A relativistic kinetic energy with a linear-plus-quartic potential on the line

(a) A particle on the line has H = √(p² + M²) + V with M = 0 and V = 9x⁴ + |x|/2 (ħ = c = 1). Enclose its lowest energy E₀.
(b) Enclose its lowest energy E₀ among odd states. The rest is as in (a).

Bounds are rounded outwards (lower ones down, upper ones up), and Kato's constant is rounded down. Gaps and percentages come from the rounded numbers as printed.

(a) As e^(−t|p|) preserves positivity, Barta's |p| ≥ (|p|φ)/φ holds for φ > 0. On the Poisson kernel b(b² + x²)^(−1), |p| acts as −∂/∂b. Take x > 0, since all terms are even.

φ = (9/16 + x²)^(−1) gives |p| ≥ (3/4 − 4x²/3)/(9/16 + x²). With U = V + (3/4 − 4x²/3)/(9/16 + x²),
  (16x² + 9)(U − 9/8) = 144x⁶ + 81x⁴ + 8x³ − 118x²/3 + 9x/2 + 15/8 = (x − 3/8)²(144x⁴ + 108x³ + 567x²/4 + 793x/8 + 40/3) + 1339x²/768 + 287x/512 ≥ 0
so E₀ ≥ 9/8 = 1.125.

Upper bound. The state ψ = e^(−a²x²/2) has ⟨H⟩ = a/√π + 27/(4a⁴) + 1/(2√π·a). That is least near a = 2.21, and a = 7/3 gives E₀ ≤ 7/(3√π) + 2187/9604 + 3/(14√π) < 1.666.

So 1.125 ≤ E₀ ≤ 1.666, a gap of 33% of the height above M + min V (1.65). Numerically (uncertified) E₀ ≈ 1.6517. On the same scale the lower bound misses it by 32%, and the upper by 0.87%.

(b) Writing ψ = xf(|x|) makes f a radial function in 3 dimensions, on which |p| acts as it does there. On the Poisson kernel b(b² + x²)^(−2), and on its integral over b, |p| acts as −∂/∂b.

Kato's inequality has the constant 2/π > 5/8 here, so |p| ≥ (5/8)/x. With U = V + (5/8)/x,
  x(U − 9/5) = 9x⁵ + x²/2 − 9x/5 + 5/8 = x(x − 1/3)²(9x² + 6x + 3) + (11/6)(x − 32/55)² + 29/6600 ≥ 0
so E₀ ≥ 9/5 = 1.8.

φ = (1/4 + x²)^(−1) gives |p| ≥ 1/(1/4 + x²). With U = V + 1/(1/4 + x²),
  (4x² + 1)(U − 217/80) = 36x⁶ + 9x⁴ + 2x³ − 217x²/20 + x/2 + 103/80 = (x − 1/2)²(36x⁴ + 36x³ + 36x² + 29x + 39/20) + (36/5)(x − 1/3)² ≥ 0
so E₀ ≥ 217/80 > 2.712.

φ = (4/9 + x²)^(−2) gives |p| ≥ (2 − 3x²/2)/(4/9 + x²). With U = V + (2 − 3x²/2)/(4/9 + x²),
  (9x² + 4)(U − 25/8) = 81x⁶ + 36x⁴ + 9x³/2 − 333x²/8 + 2x + 11/2 = (x − 1/2)²(81x⁴ + 81x³ + 387x²/4 + 81x + 17/11) + (2401/176)(x − 30/49)² ≥ 0
so E₀ ≥ 25/8 = 3.125.

Upper bound. The state f = e^(−a²x²/2) has ⟨H⟩ = 2a/√π + 135/(4a⁴) + 1/(√π·a). That is least near a = 2.64, and a = 5/2 gives E₀ ≤ 5/√π + 108/125 + 2/(5√π) < 3.911.

So 3.125 ≤ E₀ ≤ 3.911, a gap of 20% of the height above M + min V (3.88). Numerically (uncertified) E₀ ≈ 3.8788. On the same scale the lower bounds 1.800, 2.712 and 3.125 miss it by 54%, 30% and 19%, and the upper by 0.83%.